Certified correlations of the spin-½ Ising bond-alternating chain with a field along z

Each cell n ∈ ℤ has spins aₙ and bₙ of length ½ (ħ = 1), and

H = Σₙ [−aˣₙbˣₙ + 0.5 bˣₙaˣₙ₊₁ − 0.25 (aᶻₙ + bᶻₙ)].

Bound the mean of O = aˣₙbˣₙ, averaged over n, in every ground state, and then other correlations.

Bounds are rounded outwards (lower ones down, upper ones up). Widths come from the printed bounds.

The spectrum of O runs from −0.25 to 0.25. A matrix-product state of bond dimension χ = 16 has energy at most U = −0.41853 per cell. A ground state of H is a trial state for H + tΣₙO, so if that operator's energy is at least L(t), then t⟨O⟩ ≥ L(t) − U.

For t = 0.25, that operator is the sum of the translates of

K = −0.3 aˣ₁bˣ₁ − 0.45 aˣ₂bˣ₂ + 0.45 bˣ₁aˣ₂ + 0.05 bˣ₂aˣ₃ − 0.05 aᶻ₁ − 0.2 aᶻ₂ − 0.15 bᶻ₁ − 0.1 bᶻ₂.

The sectors of K begin at −0.369 for even parity under Π(−1)^(s − m) and −0.369 for odd. So ⟨O⟩ ≥ (−0.369 + 0.41853)/0.25 ≥ 0.198.

For t = −0.5, take

K = −0.7 aˣ₁bˣ₁ − 0.8 aˣ₂bˣ₂ + 0.45 bˣ₁aˣ₂ + 0.05 bˣ₂aˣ₃ − 0.1 aᶻ₁ − 0.15 aᶻ₂ − 0.15 bᶻ₁ − 0.1 bᶻ₂.

The sectors of K begin at −0.5335 for even parity and −0.5335 for odd. So ⟨O⟩ ≤ (−0.534 + 0.41853)/(−0.5) ≤ 0.231.

Averaged over translations, any state's density matrix on the consecutive sites a₁, b₁, a₂, b₂, a₃, b₃, a₄, b₄ (written a₁…b₄) has equal marginals on its first and last six spins. Minimizing the energy over all such matrices, at round values of t picked with hindsight from the optimization below, gives:

t | L(t) | ⟨O⟩
−0.5 | −0.533 | ≤ 0.229
−0.2 | −0.4635 | ≤ 0.225
−0.1 | −0.4411 | ≤ 0.226
0.05 | −0.4081 | ≥ 0.208
0.1 | −0.3974 | ≥ 0.211
0.2 | −0.3764 | ≥ 0.210

With t optimized for each side, and shown rounded, the interval closes as follows. Each row rests on separate certificates, which are not printed. Widths are fractions of the operator's spectral range.

best cluster tried of each length, by L(0) | L(0) | best t (lower, upper) | ⟨O⟩ | width | time
a₁b₁a₂ | −0.430 | 0.48, −1.05 | 0.166 to 0.237 | 14% | 0.04 s
a₁…b₂ | −0.4234 | 0.33, −0.62 | 0.187 to 0.233 | 9.2% | 0.06 s
a₁…a₃ | −0.4205 | 0.22, −0.34 | 0.199 to 0.229 | 6.0% | 0.09 s
a₁…b₃ | −0.41981 | 0.18, −0.27 | 0.204 to 0.228 | 4.8% | 0.2 s
a₁…a₄ | −0.41910 | 0.13, −0.17 | 0.209 to 0.226 | 3.4% | 0.5 s
a₁…b₄ | −0.41894 | 0.11, −0.14 | 0.211 to 0.225 | 2.8% | 5 s

Without any U, a₁…b₄ allows −0.25 to 0.25; with U = −0.4166 (χ = 1), 0.201 to 0.232.

The same method bounds other means. The last two columns, from the density matrix that gives L(0) and from the trial state, are uncertified.

operator | spectral range | proved on a₁…b₄ | width | at L(0) | trial state
aˣₙbˣₙ | 0.5 | 0.211 to 0.225 | 2.8% | 0.219 | 0.220
bˣₙaˣₙ₊₁ | 0.5 | −0.221 to −0.202 | 3.8% | −0.213 | −0.215
aᶻₙ | 1 | 0.163 to 0.213 | 5.0% | 0.188 | 0.182
aᶻₙbᶻₙ | 0.5 | 0.048 to 0.087 | 7.8% | 0.066 | 0.059
aʸₙbʸₙ | 0.5 | −0.053 to −0.019 | 6.8% | −0.035 | −0.029
bᶻₙaᶻₙ₊₁ | 0.5 | 0.033 to 0.061 | 5.6% | 0.046 | 0.042
bʸₙaʸₙ₊₁ | 0.5 | 0.001 to 0.025 | 4.8% | 0.013 | 0.010
aˣₙaˣₙ₊₁ | 0.5 | −0.221 to −0.198 | 4.6% | −0.211 | −0.213
aᶻₙaᶻₙ₊₁ | 0.5 | 0.026 to 0.052 | 5.2% | 0.039 | 0.035